Quantum Max Cut on a tetrahedron with a bridging site beside each edge

On 10 qubits, hᵢⱼ = (1 − SWAPᵢⱼ)/2 projects on a singlet. Bound the top eigenvalue λ of Σ hᵢⱼ over the 18 edges 1–2, 1–3, 1–4, 1–5, 1–6, 1–7, 2–3, 2–4, 2–5, 2–8, 2–9, 3–4, 3–6, 3–8, 3–10, 4–7, 4–9, 4–10.

Bounds are rounded outwards (lower ones down, upper ones up). Percentages come from the printed bounds, and the share of λ that the matching achieves is rounded down.

Any state's score bounds λ from below. A maximum cut, {1,5…10} | {2,3,4}, misses 1–5, 1–6, 1–7, 2–3, 2–4, 3–4, and scores 12/2 as a product state. Singlets on the matching 1–7, 2–9, 3–8, 4–10 leave 1/4 on the other edges, and score 4 + 14/4 = 7.5.

From above, a star of d edges has Σh ≤ (d+1)/2, so the positive parts of 2⟨h⟩ − 1 form a fractional matching. Its dual, yᵢ + yⱼ ≥ 1 with y = 1 on {1,2,3,4} (0 elsewhere), gives λ ≤ (18 + 4)/2 = 11.

Squares of Hermitian operators are nonnegative, and expand by h² = h and {hᵢⱼ, hᵢₖ} = (hᵢⱼ + hᵢₖ − hⱼₖ)/2. Images are under the 24 symmetries generated by (3 4)(6 7)(8 9), (2 3)(5 6)(9 10) and (1 2)(6 8)(7 9).
  (3 − 2(h₁,₂ + h₁,₅ + h₂,₅))² = 9 − 6(h₁,₂ + h₁,₅ + h₂,₅), weight 1, 6 images
The weighted sum is ≥ 0, with constant 6×9 = 54. Each coefficient of −h should reach 6:
  1–2, 1–3, 1–4, 2–3, 2–4, 3–4: 6
  12 edges like 1–5: 6
So λ ≤ 54/6 = 9.

Diagonalization certifies 8.4844 ≤ λ ≤ 8.4845. Measured from the lower end, the stars are 30% off and these squares 6.1%. At level k of a hierarchy, a semidefinite program finds the best sum of squares of degree-k polynomials in Paulis or swaps:
  Pauli level 1 (5 moments): λ ≤ 11.1962, 32% off
  swap level 1 (42 moments): λ ≤ 8.8710, 4.6% off
  Pauli level 2 (42 moments): λ ≤ 8.7024, 2.6% off
  swap level 1 plus products of two edges (134 moments, 0.3 s): λ ≤ 8.4907, 0.074% off

Uncertified ⟨h⟩ at swap level 1 (in brackets, the top eigenstate), for one edge of each symmetry class: 0.28 (0.20) on 1–2, 0.60 (0.61) on 1–5.

Total spin 5 scores 0. For each lower total spin S, the top eigenvalue, and its bound from swap level 1 with ⟨hS²⟩ = S(S+1)⟨h⟩ imposed:
  S = 4, irrep [9,1], dimension 10 − 1 = 9: x/2 ≈ 3.686, where x² − 9x + 12 = 0; bound 3.770
  S = 3, irrep [8,2], dimension 45 − 10 = 35: x/2 ≈ 6.446, where x⁴ − 30x³ + 313x² − 1350x + 2040 = 0; bound 6.570
  S = 2, irrep [7,3], dimension 120 − 45 = 75: 7.940; bound 8.293
  S = 1, irrep [6,4], dimension 210 − 120 = 90: 8.484; bound 8.869
  S = 0, irrep [5,5], dimension 252 − 210 = 42: x/2 ≈ 8.351, where x⁴ − 48x³ + 837x² − 6264x + 16956 = 0; bound 8.618
Only S = 0 and 1 have bounds reaching λ.

By the printed squares alone, the matching achieves 7.5/9 ≥ 83.3% of λ.